Temple's inequality by Wick ordering in two dimensions

(a) A particle in two dimensions has H = −∇² + V with V = x⁴/10 + y⁴/2 + x² + xy (ħ²/2m = 1). E₀ is its lowest energy. Enclose E₀ from the mean and variance of H in a Gaussian.
(b) As in (a), with V = x⁴/5 + y⁴/2 + x² + xy.
(c) As in (a), with V = 2x⁴ + y⁴/2 + x² + xy.

Bounds are rounded outwards (lower ones down, upper ones up), and energy variances are rounded up. Gaps and percentages come from the rounded numbers as printed.

(a) The ground state is unchanged by every reversal of coordinates that keeps V; let E₁ be the next such level. With V₀ = x² + y²,
  V − V₀ = (1/10)(x² − 5y²/3)² + (2/9)(y² − 9/4)² + (1/3)(xy + 3/2)² − 15/8
V₀'s first such excited state is the one that grows as x² times its Gaussian, at 1 + 1 + 2 + 2 = 6, so E₁ ≥ 6 − 15/8 = 33/8 = ρ. If E₁ ≥ ρ, then (H − E₀)(H − ρ) ≥ 0, so a state of mean energy η < ρ and variance σ² gives Temple's bounds η − σ²/(ρ − η) ≤ E₀ ≤ η.

If a Gaussian φ² gives x the variance α, the Wick powers :x²: = x² − α, :x³: = x³ − 3αx and :x⁴: = x⁴ − 6αx² + 3α² are orthogonal, with ⟨(:xⁿ:)²⟩ = n!αⁿ. Mixed powers are their products. In them, the constant term of Hφ/φ is η and the rest gives σ².

Take φ = e^(−x²/2 − y²/2), with variances (1/2, 1/2). Then
  Hφ/φ = x⁴/10 + y⁴/2 + xy − y² + 2
    = (1/10):x⁴: + (1/2):y⁴: + (3/10):x²: + :xy: + (1/2):y²: + 39/20
  σ² = (1/10)²(3/2) + (1/2)²(3/2) + (3/10)²(1/2) + (1/4) + (1/2)²(1/2) ≤ 0.81
with 46% of that from :y⁴:. So η = 39/20 and E₀ ≥ 39/20 − 0.81/(33/8 − 39/20) = 183/116 > 1.577.

Take φ = e^(−5x²/8 − 5y²/8), with variances (2/5, 2/5). Then
  Hφ/φ = x⁴/10 + y⁴/2 − 9x²/16 + xy − 25y²/16 + 5/2
    = (1/10):x⁴: + (1/2):y⁴: − (129/400):x²: + :xy: − (29/80):y²: + 969/500
  σ² = (1/10)²(384/625) + (1/2)²(384/625) + (129/400)²(8/25) + (4/25) + (29/80)²(8/25) ≤ 0.396
with 40% of that from :xy:. So η = 969/500 and E₀ ≥ 969/500 − 0.396/(33/8 − 969/500) > 1.756.

So 1.756 ≤ E₀ ≤ 1.938, a gap of 9.6% of the zero-point energy (1.89). Numerically (uncertified) E₀ ≈ 1.8592. On the same scale the lower bounds 1.577 and 1.756 miss it by 15% and 5.5%, and the upper bounds 1.950 and 1.938 by 4.8% and 4.2%.

(b) With V₀ = x² + y²,
  V − V₀ = (1/5)(x² − 5y²/6)² + (13/36)(y² − 18/13)² + (1/3)(xy + 3/2)² − 75/52
V₀'s first such excited state is the one that grows as x² times its Gaussian, at 1 + 1 + 2 + 2 = 6, so E₁ ≥ 6 − 75/52 > 9/2 = ρ.

Take φ = e^(−x²/2 − y²/2), with variances (1/2, 1/2). Then
  Hφ/φ = x⁴/5 + y⁴/2 + xy − y² + 2
    = (1/5):x⁴: + (1/2):y⁴: + (3/5):x²: + :xy: + (1/2):y²: + 81/40
  σ² = (1/5)²(3/2) + (1/2)²(3/2) + (3/5)²(1/2) + (1/4) + (1/2)²(1/2) ≤ 0.99
with 38% of that from :y⁴:. So η = 81/40 and E₀ ≥ 81/40 − 0.99/(9/2 − 81/40) = 13/8 = 1.625.

Take φ = e^(−5x²/8 − 5y²/8), with variances (2/5, 2/5). Then
  Hφ/φ = x⁴/5 + y⁴/2 − 9x²/16 + xy − 25y²/16 + 5/2
    = (1/5):x⁴: + (1/2):y⁴: − (33/400):x²: + :xy: − (29/80):y²: + 993/500
  σ² = (1/5)²(384/625) + (1/2)²(384/625) + (33/400)²(8/25) + (4/25) + (29/80)²(8/25) ≤ 0.383
with 42% of that from :xy:. So η = 993/500 and E₀ ≥ 993/500 − 0.383/(9/2 − 993/500) > 1.833.

So 1.833 ≤ E₀ ≤ 1.986, a gap of 7.8% of the zero-point energy (1.95). Numerically (uncertified) E₀ ≈ 1.9178. On the same scale the lower bounds 1.625 and 1.833 miss it by 15% and 4.3%, and the upper bounds 2.025 and 1.986 by 5.5% and 3.5%.

(c) With V₀ = 9x²/4 + 9y²/4,
  V − V₀ = 2(x² − y²/24 − 23/48)² + (143/288)(y² − 719/286)² + (1/6)(xy + 1)² + (2/3)(x + y/2)² − 2153/572
V₀'s first such excited state is the one that grows as x² times its Gaussian, at 3/2 + 3/2 + 3 + 3 = 9, so E₁ ≥ 9 − 2153/572 > 26/5 = ρ.

Take φ = e^(−x² − y²/2), with variances (1/4, 1/2). Then
  Hφ/φ = 2x⁴ + y⁴/2 − 3x² + xy − y² + 3
    = 2:x⁴: + (1/2):y⁴: + :xy: + (1/2):y²: + 5/2
  σ² = 2²(3/32) + (1/2)²(3/2) + (1/8) + (1/2)²(1/2) ≤ 1
with 38% of that from :x⁴:. So η = 5/2 and E₀ ≥ 5/2 − 1/(26/5 − 5/2) = 115/54 > 2.129.

Take φ = e^(−x² − 2y²/3), with variances (1/4, 3/8). Then
  Hφ/φ = 2x⁴ + y⁴/2 − 3x² + xy − 16y²/9 + 10/3
    = 2:x⁴: + (1/2):y⁴: + :xy: − (47/72):y²: + 961/384
  σ² = 2²(3/32) + (1/2)²(243/512) + (3/32) + (47/72)²(9/32) ≤ 0.708
with 53% of that from :x⁴:. So η = 961/384 and E₀ ≥ 961/384 − 0.708/(26/5 − 961/384) > 2.240.

So 2.240 ≤ E₀ ≤ 2.500, a gap of 11% of the zero-point energy (2.46). Numerically (uncertified) E₀ ≈ 2.4296. On the same scale the lower bounds 2.129 and 2.240 miss it by 12% and 7.7%, and the upper bounds 2.500 and 2.503 by 2.9% and 3.0%.